Sturmian bounds for Be₂LiH₂¹²⁺ as a piece of the face-centred cubic lattice

Nuclei 1–5, of charges 1, 4, 3, 4, 1, are fixed at (0,0,0), (0,1,1), (0,2,0), (1,1,2) and (2,2,2), in units of 0.5/√2. An electron in ℝ³, at distances r₁, …, r₅ from them, has H = −½Δ − 1/r₁ − 4/r₂ − 3/r₃ − 4/r₄ − 1/r₅ in atomic units. We enclose its ground energy E.

Bounds are rounded outwards (lower ones down, upper ones up), and the ratios Mv/v up for E's lower bound and down for its upper one. Gaps and percentages of −E come from the printed bounds.

The point group is C₁, and no two sites are equivalent. The table gives the distances Rᵢⱼ, the potential of the other charges Zⱼ, and ⟨H⟩ (rounded up) in each nucleus's own 1s orbital. Distances, overlaps and matrices are shown rounded, but used unrounded.
site | to 1 | to 2 | to 3 | to 4 | to 5 | Σ Zⱼ/Rᵢⱼ | 1s energy
1 | 0 | 0.5 | 0.707 | 0.866 | 1.22 | 17.7 | −10.3
2 | 0.5 | 0 | 0.5 | 0.5 | 0.866 | 17.2 | −24.2
3 | 0.707 | 0.5 | 0 | 0.866 | 1 | 15.0 | −18.3
4 | 0.866 | 0.5 | 0.866 | 0 | 0.5 | 14.6 | −22.0
5 | 1.22 | 0.866 | 1 | 0.5 | 0 | 16.4 | −10.0
Site 2 gives E ≤ −24.2, and merging all 13 units of charge gives E ≥ −84.5.

In the inner product of −½Δ + k²/2, k/rᵢ = Σₙ Pᵢₙ/n, where Pᵢₙ projects on the n² Sturmians of shell n about site i (hydrogen orbitals, all with exponent k). So H ≥ −k²/2 exactly when K = Σ ZᵢPᵢₙ/n is at most k (Birman–Schwinger). Past shell N, replacing 1/n by 1/(N+1) raises K and gives a lower bound on E, while replacing it by 0 gives an upper bound. As Σₙ Pᵢₙ = 1, either leaves a finite matrix.

For N = 1, K ≤ 6.5 + ½Σ ZᵢPᵢ₁, and that sum's nonzero eigenvalues are those of Mᵢⱼ = S(Rᵢⱼ)Zⱼ, with the overlap S(R) = (1+kR)e^(−kR). For a positive v, the top one lies between the least and greatest (Mv)ᵢ/vᵢ (Collatz–Wielandt). At k = 8.8, S(0.5) = 0.066, S(0.707) = 0.014, S(0.866) = 0.0042, S(1) = 0.0015 and the rest are under 0.0005. Here are M and a v:
M | 1 | 2 | 3 | 4 | 5 | v | Mv/v
1 | 1 | 0.265 | 0.043 | 0.017 | <0.001 | 1 | 1.326
2 | 0.066 | 4 | 0.199 | 0.265 | 0.004 | 1 | 4.535
3 | 0.014 | 0.265 | 3 | 0.017 | 0.001 | 1 | 3.298
4 | 0.004 | 0.265 | 0.013 | 4 | 0.066 | 1 | 4.349
5 | <0.001 | 0.017 | 0.004 | 0.265 | 1 | 1 | 1.287
So K ≤ 6.5 + 4.535/2 ≤ 8.8, and E ≥ −38.72.
For the upper bound, K ≥ Σ ZᵢPᵢ₁. At k = 5.3, S(0.5) = 0.258, S(0.707) = 0.112, S(0.866) = 0.057, S(1) = 0.031 and S(1.22) = 0.011. Here are M and a v:
M | 1 | 2 | 3 | 4 | 5 | v | Mv/v
1 | 1 | 1.032 | 0.336 | 0.227 | 0.011 | 3 | 5.610
2 | 0.258 | 4 | 0.774 | 1.032 | 0.057 | 10 | 5.300
3 | 0.112 | 1.032 | 3 | 0.227 | 0.031 | 5 | 5.505
4 | 0.057 | 1.032 | 0.170 | 4 | 0.258 | 8 | 5.481
5 | 0.011 | 0.227 | 0.094 | 1.032 | 1 | 2 | 6.514
So K reaches 5.300 ≥ 5.3, and E ≤ −14.045.

More shells, with k tuned, give these bounds in interval arithmetic.
N | functions | tail 13/(N+1) | lower | upper | gap/(−E) | time
1 | 5 | 13/2 | −37.5 | −14.3 | 90% | 30 ms
2 | 25 | 13/3 | −28.5 | −19.7 | 34% | 20 ms
3 | 70 | 13/4 | −26.7 | −23.5 | 12% | 20 ms
4 | 150 | 13/5 | −26.2 | −25.0 | 4.7% | 50 ms
6 | 455 | 13/7 | −25.95 | −25.61 | 1.3% | 0.1 s
8 | 1020 | 13/9 | −25.88 | −25.72 | 0.62% | 0.8 s
10 | 1925 | 13/11 | −25.853 | −25.764 | 0.35% | 3.6 s
From N = 6 to 10 the gap falls like N^−2.6. The upper bound passes site 2's −24.2 by N = 4. An uncertified Ritz calculation in 296 Gaussians gives −25.820.

A cut only misprices the weight beyond it. Here, uncertified, are the N = 10 trial state's weights ⟨Pᵢₙ⟩ in percent, the Gaussians' ⟨1/rᵢ⟩ = −∂E/∂Zᵢ, and the same derivative of the N = 2 lower bound.
site | n=1 | 2 | 3 | 4 | 5 | 6 | n>6 | ⟨1/rᵢ⟩ | at N=2
1 | 3.2 | 20.1 | 39.6 | 23.7 | 5.5 | 2.6 | 5.3 | 1.70 | 2.20
2 | 62.0 | 26.2 | 7.4 | 2.3 | 0.7 | 0.4 | 1.0 | 3.89 | 4.66
3 | 8.9 | 23.9 | 35.0 | 19.3 | 5.4 | 2.4 | 5.1 | 1.94 | 2.42
4 | 29.6 | 29.5 | 25.3 | 9.5 | 2.5 | 1.1 | 2.5 | 2.78 | 3.82
5 | 1.4 | 10.4 | 28.2 | 30.4 | 15.0 | 5.2 | 9.4 | 1.40 | 2.13
So ⟨−½Δ⟩ ≈ −25.82 + 1.70 + 4×3.89 + 3×1.94 + 4×2.78 + 1.40 ≈ 9.8. Cutting only some sites from 6 shells to 2 drops the lower bound from −25.95 to −26.68 for {3} (2.8% of −E), −26.45 for {4} (1.9%), −26.34 for {5} (1.5%), −26.18 for {1} (0.89%) and −26.13 for {2} (0.70%).